The zero-point energy of springs on a graph of six sites and eight bonds

Each site has a position x and a momentum p = −i∂/∂x. Enclose the lowest eigenvalue E₀ of
  (a) 2H = Σ pᵢ² + 4x₁² + 4x₂² + 4x₃² + 4x₄² + 4x₅² + 4x₆² + 3(x₁ − x₂)² + 3(x₂ − x₃)² + 3(x₂ − x₄)² + 3(x₂ − x₅)² + 3(x₂ − x₆)² + 3(x₄ − x₅)² + 3(x₄ − x₆)² + 3(x₅ − x₆)²
  (b) 2H = Σ pᵢ² + 3x₁² + 3x₂² + 3x₃² + 3x₄² + 3x₅² + 3x₆² + (x₁ − x₂)² + (x₂ − x₃)² + (x₂ − x₄)² + (x₂ − x₅)² + (x₂ − x₆)² + (x₄ − x₅)² + (x₄ − x₆)² + (x₅ − x₆)²

Bounds are rounded outwards (lower ones down, upper ones up), and the rounded matrix W has its diagonal lowered where the proof needs it. Percentages come from the rounded numbers as printed.

(a) The potential is xᵀKx/2, with K = [[7, −3, 0, 0, 0, 0], [−3, 19, −3, −3, −3, −3], [0, −3, 7, 0, 0, 0], [0, −3, 0, 13, −3, −3], [0, −3, 0, −3, 13, −3], [0, −3, 0, −3, −3, 13]]. Dropping the springs gives E₀ ≥ 6, and a product of Gaussians gives E₀ ≤ ½Σ√Kᵢᵢ = √7 + 3√13/2 + √19/2 ≤ 10.2336. The exact answer is ½ tr √K, so let W be a rounded, symmetric √K. With A = ∇ + Wx and R = K − W², 2H = A†·A + ΣWᵢᵢ + xᵀRx. If R is diagonally dominant then R ⪰ 0, and ½ tr W is a lower bound. The energy of the state exp(−xᵀWx/2) exceeds that by ¼ tr(RW⁻¹), which is at most (tr R)/(4w) if W ⪰ w > 0.

Take W = [[2.4, −0.4, 0, 0, 0, 0], [−0.4, 4, −0.4, −0.4, −0.4, −0.4], [0, −0.4, 2.4, 0, 0, 0], [0, −0.4, 0, 3.4, −0.5, −0.5], [0, −0.4, 0, −0.5, 3.4, −0.5], [0, −0.4, 0, −0.5, −0.5, 3.4]].
Then R = [[1.08, −0.44, −0.16, −0.16, −0.16, −0.16], [−0.44, 2.2, −0.44, −0.44, −0.44, −0.44], [−0.16, −0.44, 1.08, −0.16, −0.16, −0.16], [−0.16, −0.44, −0.16, 0.78, −0.01, −0.01], [−0.16, −0.44, −0.16, −0.01, 0.78, −0.01], [−0.16, −0.44, −0.16, −0.01, −0.01, 0.78]], whose diagonal dominates by 0, 0, 0, 0, 0, 0. So E₀ ≥ 9.5. Gershgorin's discs give w = 2, and E₀ ≤ 9.5 + 6.7/(4·2) = 10.3375, which does not improve on the earlier upper bound.

Take W = [[2.58, −0.44, −0.04, −0.04, −0.04, −0.04], [−0.44, 4.18, −0.44, −0.44, −0.44, −0.44], [−0.04, −0.44, 2.58, −0.04, −0.04, −0.04], [−0.04, −0.44, −0.04, 3.48, −0.5, −0.5], [−0.04, −0.44, −0.04, −0.5, 3.48, −0.5], [−0.04, −0.44, −0.04, −0.5, −0.5, 3.48]].
Then R = [[0.1436, −0.096, 0.008, 0.0072, 0.0072, 0.0072], [−0.096, 0.5596, −0.096, −0.1048, −0.1048, −0.1048], [0.008, −0.096, 0.1436, 0.0072, 0.0072, 0.0072], [0.0072, −0.1048, 0.0072, 0.1928, 0.0332, 0.0332], [0.0072, −0.1048, 0.0072, 0.0332, 0.1928, 0.0332], [0.0072, −0.1048, 0.0072, 0.0332, 0.0332, 0.1928]], whose diagonal dominates by 0.018, 0.0532, 0.018, 0.0072, 0.0072, 0.0072. So E₀ ≥ 9.89. Gershgorin's discs give w = 1.96, and E₀ ≤ 9.89 + 1.4252/(4·1.96) ≤ 10.0718.

Hence 9.89 ≤ E₀ ≤ 10.0718, a gap of 4.5% of the upper bound on what the springs add (10.0718 − 6 = 4.0718). Numerically (uncertified) E₀ ≈ 9.9910, so the lower bound has 56% of the slack.

(b) Now K = [[4, −1, 0, 0, 0, 0], [−1, 8, −1, −1, −1, −1], [0, −1, 4, 0, 0, 0], [0, −1, 0, 6, −1, −1], [0, −1, 0, −1, 6, −1], [0, −1, 0, −1, −1, 6]]. Without springs, E₀ ≥ 3√3 ≥ 5.1961, and a product of Gaussians gives E₀ ≤ ½Σ√Kᵢᵢ = 2 + √2 + 3√6/2 ≤ 7.0885.

Take W = [[1.9, −0.2, 0, 0, 0, 0], [−0.2, 2.7, −0.2, −0.2, −0.2, −0.2], [0, −0.2, 1.9, 0, 0, 0], [0, −0.2, 0, 2.3, −0.2, −0.2], [0, −0.2, 0, −0.2, 2.3, −0.2], [0, −0.2, 0, −0.2, −0.2, 2.3]].
Then R = [[0.35, −0.08, −0.04, −0.04, −0.04, −0.04], [−0.08, 0.51, −0.08, −0.08, −0.08, −0.08], [−0.04, −0.08, 0.35, −0.04, −0.04, −0.04], [−0.04, −0.08, −0.04, 0.59, −0.16, −0.16], [−0.04, −0.08, −0.04, −0.16, 0.59, −0.16], [−0.04, −0.08, −0.04, −0.16, −0.16, 0.59]], whose diagonal dominates by 0.11, 0.11, 0.11, 0.11, 0.11, 0.11. So E₀ ≥ 6.7. Gershgorin's discs give w = 1.7, and E₀ ≤ 6.7 + 2.98/(4·1.7) = 2427/340 ≤ 7.1383, which does not improve on the earlier upper bound.

Take W = [[1.94, −0.22, −0.02, −0.02, −0.02, −0.02], [−0.22, 2.76, −0.22, −0.22, −0.22, −0.22], [−0.02, −0.22, 1.94, −0.02, −0.02, −0.02], [−0.02, −0.22, −0.02, 2.38, −0.22, −0.22], [−0.02, −0.22, −0.02, −0.22, 2.38, −0.22], [−0.02, −0.22, −0.02, −0.22, −0.22, 2.38]].
Then R = [[0.1864, 0.0164, 0.028, 0.0288, 0.0288, 0.0288], [0.0164, 0.1404, 0.0164, 0.0252, 0.0252, 0.0252], [0.028, 0.0164, 0.1864, 0.0288, 0.0288, 0.0288], [0.0288, 0.0252, 0.0288, 0.1896, −0.0504, −0.0504], [0.0288, 0.0252, 0.0288, −0.0504, 0.1896, −0.0504], [0.0288, 0.0252, 0.0288, −0.0504, −0.0504, 0.1896]], whose diagonal dominates by 0.0556, 0.032, 0.0556, 0.006, 0.006, 0.006. So E₀ ≥ 6.89. Gershgorin's discs give w = 1.64, and E₀ ≤ 6.89 + 1.082/(4·1.64) ≤ 7.0550.

Hence 6.89 ≤ E₀ ≤ 7.0550, a gap of 8.9% of the upper bound on what the springs add (7.055 − 5.1961 = 1.8589). Numerically E₀ ≈ 7.0118, so the lower bound has 74% of the slack.